Two-photon Rabi model with a Kerr term: bounds on ⟨a†a⟩

A doublet (σz = ±1, σ₊ = σ₋† = |↑⟩⟨↓|) couples to an untruncated oscillator a. In units of a's quantum,
H = a†a + 1.5σz + 0.02a†²a² + 0.3(a² + a†²)(σ₊ + σ₋).
Enclose ⟨a†a⟩ in the lowest of the states that H connects to |0,↓⟩ (no quanta).

Bounds are rounded outwards (lower ones down, upper ones up), and pivots are rounded down. Widths come from the printed numbers.

a²σ₊ annihilates |0,↓⟩, and a†²σ₊ and a†²σ₋ alternately generate |0,↓⟩, |2,↑⟩, |4,↓⟩, |6,↑⟩, |8,↓⟩, …. In this chain d(n) = ⟨n|H|n⟩ and β(n) = ⟨n−1|H|n⟩², counting sites from 0.
|4j,↓⟩: d(2j) = 4j − 1.5 + 0.02(4j)(4j−1) = 0.32j² + 3.92j − 1.5, β(2j) = 0.09(4j)(4j−1).
|4j+2,↑⟩: d(2j+1) = (4j+2) + 1.5 + 0.02(4j+2)(4j+1) = 0.32j² + 4.24j + 3.54, β(2j+1) = 0.09(4j+2)(4j+1).
Thus d = −1.5, 3.54, 2.74, 8.1, 7.62, 13.3, 13.14, 19.14, … and β = 0, 0.18, 1.08, 2.7, 5.04, 8.1, 11.88, 16.38, ….

The lowest state is a trial state for H + εa†a, whose lowest level therefore obeys E(ε) ≤ E(0) + ε⟨a†a⟩. So E(0) is needed from above, and E(±ε) from below. The state ψ = (200, −18, 5, −1) has Σψ² = 40350 and Σdψ² = −60000 + 1146.96 + 68.5 + 8.1 = −58776.44, and the links subtract 2(3600√0.18 + 90√1.08 + 5√2.7) ≥ 3258.1, so ⟨H⟩ ≤ (−58776.44 − 3258.1)/40350 ≤ −1.5374. Its own value of a†a, (648 + 100 + 6)/40350 ≈ 0.0187, is no bound.

For ε = 0.05, d(2j) = 0.32j² + 4.12j − 1.5 and d(2j+1) = 0.32j² + 4.44j + 3.64. For any weight q > 0, a link can lower the energy by at most qψ(n)² + (β/q)ψ(n−1)², by a completed square. So H ≥ diag R, with R(n) = d(n) − q(n) − β(n+1)/q(n+1) and q(0) = 0. The weights q(2j) = 0.9(4j) and q(2j+1) = 0.9(4j+2) give
R(2j) = 0.32j² + 4.12j − 1.5 − 0.9(4j) − 0.1(4j+1) = 0.32j² + 0.12j − 1.6,
R(2j+1) = 0.32j² + 4.44j + 3.64 − 0.9(4j+2) − 0.1(4j+3) = 0.32j² + 0.44j + 1.54.
Beyond site 3, R(n) ≥ R(4) = −0.08 ≥ x = −1.5367, so there the pivots of H − x, eliminated inwards by p(n) = d(n) − x − β(n+1)/p(n+1), are at least q(n). From q(4) = 7.2, rounding down:
p(3): 9.9367 − 5.04/7.2 → 9.2367
p(2): 4.4767 − 2.7/9.2367 → 4.1843
p(1): 5.1767 − 1.08/4.1843 → 4.9185
p(0): 0.0367 − 0.18/4.9185 → 0.0001
All are positive, so E(0.05) ≥ −1.5367.

For ε = −0.05, d(2j) = 0.32j² + 3.72j − 1.5 and d(2j+1) = 0.32j² + 4.04j + 3.44. The same q gives R(2j) = 0.32j² − 0.28j − 1.6 and R(2j+1) = 0.32j² + 0.04j + 1.34. Beyond site 3, R(n) ≥ R(4) = −0.88 ≥ x = −1.5385, and from q(4) = 7.2:
p(3): 9.3385 − 5.04/7.2 → 8.6385
p(2): 4.0785 − 2.7/8.6385 → 3.7659
p(1): 4.9785 − 1.08/3.7659 → 4.6917
p(0): 0.0385 − 0.18/4.6917 → 0.0001
So E(−0.05) ≥ −1.5385.

Hence ⟨a†a⟩ ≥ (−1.5367 + 1.5374)/0.05 = 0.014 and ⟨a†a⟩ ≤ (−1.5374 + 1.5385)/0.05 = 0.022. With more digits in the energies, and ⟨a†a⟩ ≈ 0.0177 as the scale:
last site kept | ε | lower | upper | width/⟨a†a⟩
1 | ±0.1 | −0.01 | 2.25 | 128
1 | ±0.01 | −0.21 | 0.24 | 25
1 | ±0.001 | −2.20 | 2.23 | 250
3 | ±0.1 | 0.0165 | 0.0190 | 0.14
3 | ±0.01 | 0.0164 | 0.0190 | 0.15
3 | ±0.001 | 0.006 | 0.030 | 1.4
7 | ±0.1 | 0.0166 | 0.0189 | 0.13
7 | ±0.01 | 0.01757 | 0.01779 | 0.012
7 | ±0.001 | 0.017668 | 0.017691 | 0.0013

The curvature −E″(0) ≈ 0.021 adds about 0.021|ε| to the width at small ε, while errors in the energies are divided by |ε|. From the row with last site 7 and ε = ±0.001, 0.017668 ≤ ⟨a†a⟩ ≤ 0.017691.